Two-dimensional H in an anisotropic trap: a lower bound from the local energy, built term by term

An electron moves in the xz plane at distance r from a charge 1 fixed at the origin, and at distance ρ from the z axis. A harmonic trap centred on the origin has frequency 2.5 along z and 8 across. E is the ground-state energy. In atomic units
  H = −∇²/2 + V, with V = −1/r + 32ρ² + 25z²/8.
A large variational calculation gives E ≈ 0.55258 (computed). The task is to prove a lower bound without a basis set.

The configurations are 0 ≤ ρ ≤ r, and V = −1/r + 25r²/8 + 231ρ²/8. The lowest state is unique and has no nodes, so it is a function of r and ρ². With Δ = ∇², off the axis,
  |∇r|² = 1, |∇ρ|² = 1, ∇r·∇ρ = ρ/r, Δr = 1/r, Δρ = 0.

The local energy of φ = exp(−S) is
  W = Hφ/φ = V + ΔS/2 − |∇S|²/2.
For any state ψ of this form, integration by parts gives ⟨ψ|H − W|ψ⟩ = ∫|∇ψ − ψ∇φ/φ|²/2 ≥ 0, so E ≥ inf W (Barta's inequality). Here S must be finite inside the region. It may have cusps, but no kink across a line, which would add a delta function to W. W is concave in the coefficients of S, so optimizing them is a convex problem with one constraint for each configuration, and only a few constraints are active. Adding a multiple of f to S changes W at the rate Δf/2 − ∇S·∇f. It can raise the best bound by at most its coefficient times the sum of these rates, weighted by the active constraints' Lagrange multipliers. Limits are for ε → 0⁺. Where W diverges, the constraint is that its leading coefficient is not negative, and the rates are those of that coefficient. The rates use the printed coefficients. Multipliers and optimized values are only computed. The multipliers add up to 1, apart from those where W diverges, and negligible ones are left out. “Proved” means that W ≥ the bound, with its denominators cleared, was verified rigorously for all configurations by Bernstein subdivision. Proved bounds are rounded down, and the gaps and their percentages come from the bounds and E as printed.

Start with S = αr, for which
  W = (α − 2)/(2r) − α²/2 + 25r²/8 + 231ρ²/8.
With α = 2.2, E ≥ −1.9 is proved, which leaves a gap of 2.5 to the computed E.
At the optimum, the active constraint is:
  (1) r = 0.23, ρ = 0 (along the axis): multiplier 1
Constraint (1) lies on ρ = 0, where
  W = (α − 2)/(2r) − α²/2 + 25r²/8.

Each new term comes from a scan of simple ones, with constants sized from the variational wave function. Every candidate in turn is added, with all the coefficients roughly optimized, and one is picked by how much of the gap it closes, with a penalty for a long Δf. The other candidates shown are sampled afterwards, favouring those that gain, but leaving out any that beat it or nearly tie. Pairs of the candidates shown are tried too, though some may be skipped. A pair is kept only if it looks clearly better than those tried that include the term picked and have no tiny coefficient. The search also tries dropping a term that it added earlier, or changing any constant in it. These tries are reported only when they are adopted.

Round 1. About 70 candidates are tried for a term βf, including these:
  f = rρ²/(0.1 + r), Δf = 2r/(0.1 + r) + 5ρ²/(r(0.1 + r)) − 7ρ²/(0.1 + r)² + 2rρ²/(0.1 + r)³.
  f = ρ²/(1 + r)², Δf = 2/(1 + r)² − 10ρ²/(r(1 + r)³) + 6ρ²/(1 + r)⁴.
  f = ρ²/(0.3 + r)², Δf = 2/(0.3 + r)² − 10ρ²/(r(0.3 + r)³) + 6ρ²/(0.3 + r)⁴.
  f = r²/(0.05 + r²), Δf = −80(20r² − 1)/(1 + 20r²)³.
  f = rρ²/(0.5 + r²), Δf = 2r/(0.5 + r²) + 5ρ²/(r(0.5 + r²)) − 16rρ²/(0.5 + r²)² + 8r³ρ²/(0.5 + r²)³.
  f = ρ²/r, Δf = 2/r − 3ρ²/r³.
  f = ρ⁴/r², Δf = 12ρ²/r² − 12ρ⁴/r⁴.
With all the coefficients optimized again:
  f | rate at (1) | best β | bound
  rρ²/(0.1 + r) | 0.70 | 2.6 | −0.15
  ρ²/(1 + r)² | 0.66 | 1.2 | −1.17
  ρ²/(0.3 + r)² | 3.6 | 0.13 | −1.49
  r²/(0.05 + r²) | −5.0 | −0.053 | −1.65
  rρ²/(0.5 + r²) | 0.42 | 3.1 | −0.61
  ρ²/r | 4.3 | 0.096 | −1.56
  ρ⁴/r² | 0 | no gain (meaning under about 1% of what is left to gain)
Keep rρ²/(0.1 + r), so that S = αr + βrρ²/(0.1 + r).
With β = 2.6 and α = 2.2, E ≥ −0.17 is proved, which leaves a gap of 0.72.
At the optimum, the active constraints are:
  (1) r = 0.133, ρ = 0 (along the axis): multiplier 0.53
  (2) r = 0.296, ρ = 0.296 (perpendicular to the axis): multiplier 0.47
Constraint (2) lies on r = ρ, where
  W = (α − 2)/(2ρ) + 32ρ² + 7βρ/(2(0.1 + ρ)) − 7βρ²/(2(0.1 + ρ)²) + βρ³/(0.1 + ρ)³ − (α + 3βρ²/(0.1 + ρ) − βρ³/(0.1 + ρ)²)²/2.

Round 2. About 70 candidates are tried for a term γf, including these:
  f = ln(1 + r), Δf = 1/(r(1 + r)) − 1/(1 + r)².
  f = r², Δf = 4.
  f = r²ρ²/(0.5 + r²), Δf = 2r²/(0.5 + r²) + 12ρ²/(0.5 + r²) − 20r²ρ²/(0.5 + r²)² + 8r⁴ρ²/(0.5 + r²)³.
  f = ρ²/(r(0.1 + r)), Δf = 2/(r(0.1 + r)) − 3ρ²/(r³(0.1 + r)) − 3ρ²/(r²(0.1 + r)²) + 2ρ²/(r(0.1 + r)³).
  f = rρ²/(1 + r), Δf = 2r/(1 + r) + 5ρ²/(r(1 + r)) − 7ρ²/(1 + r)² + 2rρ²/(1 + r)³.
  f = ρ²/(0.1 + r)², Δf = 2/(0.1 + r)² − 10ρ²/(r(0.1 + r)³) + 6ρ²/(0.1 + r)⁴.
  f = ρ⁴/(0.1 + r)³, Δf = 12ρ²/(0.1 + r)³ − 27ρ⁴/(r(0.1 + r)⁴) + 12ρ⁴/(0.1 + r)⁵.
With all the coefficients optimized again:
  f | rates at (1), (2) | weighted sum | best γ | bound
  ln(1 + r) | 0.99, −1.7 | −0.27 | −1.6 | 0.21
  r² | 1.4, −0.070 | 0.71 | 0.67 | 0.30
  r²ρ²/(0.5 + r²) | 0.034, 0.26 | 0.14 | 0.57 | −0.09
  ρ²/(r(0.1 + r)) | 32, −11 | 12 | 0.0058 | −0.09
  rρ²/(1 + r) | 0.12, −0.026 | 0.051 | 0.97 | −0.12
  ρ²/(0.1 + r)² | 18, −10 | 4.8 | 0.0095 | −0.12
  ρ⁴/(0.1 + r)³ | 0, −3.6 | −1.7 | −0.12 | −0.04
Keep r², so that S = αr + βrρ²/(0.1 + r) + γr².
With γ = 0.67, β = 2.2 and α = 2.046, E ≥ 0.29 is proved, which leaves a gap of 0.26.
At the optimum, the active constraints are:
  (1) r = 0.5, ρ = 0 (along the axis): W = −α²/2 − αγ − γ²/2 + α + 5β/6 + 2γ − 39/32, multiplier 0.37
  (2) r = 0.34, ρ = 0.34 (perpendicular to the axis): multiplier 0.36
  (3) r = 0.066, ρ = 0 (along the axis): multiplier 0.27

Round 3. About 60 candidates are tried for a term δf, including these:
  f = ln(0.3 + r), Δf = 1/(r(0.3 + r)) − 1/(0.3 + r)².
  f = rρ²/(0.1 + r²), Δf = 2r/(0.1 + r²) + 5ρ²/(r(0.1 + r²)) − 16rρ²/(0.1 + r²)² + 8r³ρ²/(0.1 + r²)³.
  f = ρ⁴/(0.1 + r)³.
  f = rρ²/(0.5 + r²).
  f = r² − ρ², Δf = 2.
  f = r²/(0.05 + r²).
With all the coefficients optimized again:
  f | rates at (1), (2), (3) | weighted sum | best δ | bound
  ln(0.3 + r) | −2.9, −4.8, 11 | 0.17 | no gain
  rρ²/(0.1 + r²) | 1.4, −3.3, 0.63 | −0.50 | −0.18 | 0.362
  ρ⁴/(0.1 + r)³ | 0, −4.1, 0 | −1.5 | −0.023 | 0.331
  rρ²/(0.5 + r²) | 0.67, −0.69, 0.13 | 0.035 | no gain
  r² − ρ² | −1.7, 1, 0.72 | −0.075 | −0.27 | 0.313
  r²/(0.05 + r²) | −2.2, −6.1, 24 | 3.5 | 0.0083 | 0.321
Keep rρ²/(0.1 + r²), so that S = αr + βrρ²/(0.1 + r) + γr² + δrρ²/(0.1 + r²).
With δ = −0.2, γ = 0.7, β = 2.62 and α = 2.04, E ≥ 0.355 is proved, which leaves a gap of 0.20.
At the optimum, the active constraints are:
  (1) r = 0.38, ρ = 0 (along the axis): multiplier 0.56
  (2) r = 0.066, ρ = 0 (along the axis): multiplier 0.25
  (3) r = 0.47, ρ = 0.47 (perpendicular to the axis): multiplier 0.19

Round 4. About 60 candidates are tried for a term ηf, including these:
  f = ρ⁶/r⁵, Δf = 30ρ⁴/r⁵ − 35ρ⁶/r⁷.
  f = ρ²/(0.1 + r), Δf = 2/(0.1 + r) − 5ρ²/(r(0.1 + r)²) + 2ρ²/(0.1 + r)³.
  f = ρ²/r.
  f = ρ²/(r(1 + r)), Δf = 2/(r(1 + r)) − 3ρ²/(r³(1 + r)) − 3ρ²/(r²(1 + r)²) + 2ρ²/(r(1 + r)³).
  f = ρ², Δf = 2.
  f = ρ²/(0.1 + r)².
  f = rρ²/(0.3 + r), Δf = 2r/(0.3 + r) + 5ρ²/(r(0.3 + r)) − 7ρ²/(0.3 + r)² + 2rρ²/(0.3 + r)³.
With all the coefficients optimized again:
  f | rates at (1), (2), (3) | weighted sum | best η | bound
  ρ⁶/r⁵ | 0, 0, −10 | −1.9 | −0.011 | 0.381
  ρ²/(0.1 + r) | 2.1, 6.0, −5.2 | 1.7 | 0.062 | 0.450
  ρ²/r | 2.6, 15, −5.7 | 4.1 | 0.014 | 0.415
  ρ²/(r(1 + r)) | 1.9, 14, −3.4 | 3.9 | 0.014 | 0.414
  ρ² | 1, 1, −3.4 | 0.16 | 0.62 | 0.450
  ρ²/(0.1 + r)² | 4.3, 36, −5.7 | 10 | 0.012 | 0.470
  rρ²/(0.3 + r) | 0.559, 0.180, −2.15 | −0.050 | −1.4 | 0.415
Keep ρ²/(0.1 + r)², so that S = αr + βrρ²/(0.1 + r) + γr² + δrρ²/(0.1 + r²) + ηρ²/(0.1 + r)².
With η = 0.012, δ = −0.2, γ = 0.66, β = 2.64 and α = 2, E ≥ 0.468 is proved, which leaves a gap of 0.085.
At the optimum, the active constraints are:
  (1) r = 0.32, ρ = 0 (along the axis): multiplier 0.64
  (2) r = 0.44, ρ = 0.44 (perpendicular to the axis): multiplier 0.22
  (3) r = 0.19, ρ = 0.19 (perpendicular to the axis): multiplier 0.14
  (4) r = ε, ρ = 0 (at the origin, along the axis): εW → α/2 − 1, multiplier 2.6

Round 5. About 55 candidates are tried for a term ζf, including these:
  f = ρ²/(0.1 + ρ²), Δf = 2/(0.1 + ρ²) − 10ρ²/(0.1 + ρ²)² + 8ρ⁴/(0.1 + ρ²)³.
  f = ln(0.5 + r²), Δf = 8/(1 + 2r²)².
  f = ln(0.1 + ρ²), Δf = 2/(0.1 + ρ²) − 4ρ²/(0.1 + ρ²)².
  f = r²/(1 + r), Δf = 4/(1 + r) − 5r/(1 + r)² + 2r²/(1 + r)³.
With all the coefficients optimized again:
  f | rates at (1), (2), (3), (4) | weighted sum | best ζ | bound
  ρ²/(0.1 + ρ²) | 10, −6.4, −6.3, 0 | 4.1 | 0.0042 | 0.483
  ln(0.5 + r²) | 0.18, −3.5, 1.4, 0 | −0.46 | −0.092 | 0.508
  ln(0.1 + ρ²) | 10, −14, −4.7, 0 | 2.7 | 0.0079 | 0.485
  r²/(1 + r) | 0.068, −1.4, 0.51, 0 | −0.19 | −0.27 | 0.501
Keep ln(0.5 + r²), so that S = αr + βrρ²/(0.1 + r) + γr² + δrρ²/(0.1 + r²) + ηρ²/(0.1 + r)² + ζ ln(0.5 + r²).
With ζ = −0.09, η = 0.0116, δ = −0.19, γ = 0.847, β = 2.587 and α = 2.002, E ≥ 0.507 is proved, which leaves a gap of 0.046.
At the optimum, the active constraints are:
  (1) r = 0.186, ρ = 0.186 (perpendicular to the axis): multiplier 0.38
  (2) r = 0.28, ρ = 0 (along the axis): multiplier 0.21
  (3) r = 0.68, ρ = 0 (along the axis): multiplier 0.16
  (4) r = 0.48, ρ = 0.48 (perpendicular to the axis): multiplier 0.14
  (5) r = 0.04, ρ = 0 (along the axis): multiplier 0.11

Round 6. About 50 candidates are tried for a term κf, including these:
  f = ln(0.1 + r), Δf = 1/(r(0.1 + r)) − 1/(0.1 + r)².
  f = r²/(0.05 + r²).
  f = ρ⁴/(1 + r)³, Δf = 12ρ²/(1 + r)³ − 27ρ⁴/(r(1 + r)⁴) + 12ρ⁴/(1 + r)⁵.
  f = r²ρ²/(0.05 + r²), Δf = 2r²/(0.05 + r²) + 12ρ²/(0.05 + r²) − 20r²ρ²/(0.05 + r²)² + 8r⁴ρ²/(0.05 + r²)³.
With all the coefficients optimized again:
  f | rates at (1), (2), (3), (4), (5) | weighted sum | best κ | bound
  ln(0.1 + r) | −6.81, −5.05, −3.76, −7.83, 49.1 | 0.055 | no gain
  r²/(0.05 + r²) | −4.96, −5.40, −1.09, −3.70, 32.1 | −0.18 | no gain
  ρ⁴/(1 + r)³ | 0.044, 0, 0, −0.33, 0 | −0.029 | −0.62 | 0.525
  r²ρ²/(0.05 + r²) | 0.77, 0.61, 0.90, −3.2, 0.031 | 0.12 | 0.056 | 0.512
Keep ρ⁴/(1 + r)³, so that S = αr + βrρ²/(0.1 + r) + γr² + δrρ²/(0.1 + r²) + ηρ²/(0.1 + r)² + ζ ln(0.5 + r²) + κρ⁴/(1 + r)³.
With κ = −0.62, ζ = −0.084, η = 0.0101, δ = −0.24, γ = 0.852, β = 2.724 and α = 2.006, E ≥ 0.524 is proved, which leaves a gap of 0.029.

In all, S = 2.006r + 2.724rρ²/(0.1 + r) + 0.852r² − 0.24rρ²/(0.1 + r²) + 0.0101ρ²/(0.1 + r)² − 0.084 ln(0.5 + r²) − 0.62ρ⁴/(1 + r)³
gives E ≥ 0.524. The gap is 1.2% of the first one. Optimized, all the terms give 0.525, and leaving out one that was added earlier would give:
  without rρ²/(0.1 + r): −0.14
  without r²: 0.370
  without rρ²/(0.1 + r²): 0.398
  without ρ²/(0.1 + r)²: 0.417
  without ln(0.5 + r²): 0.498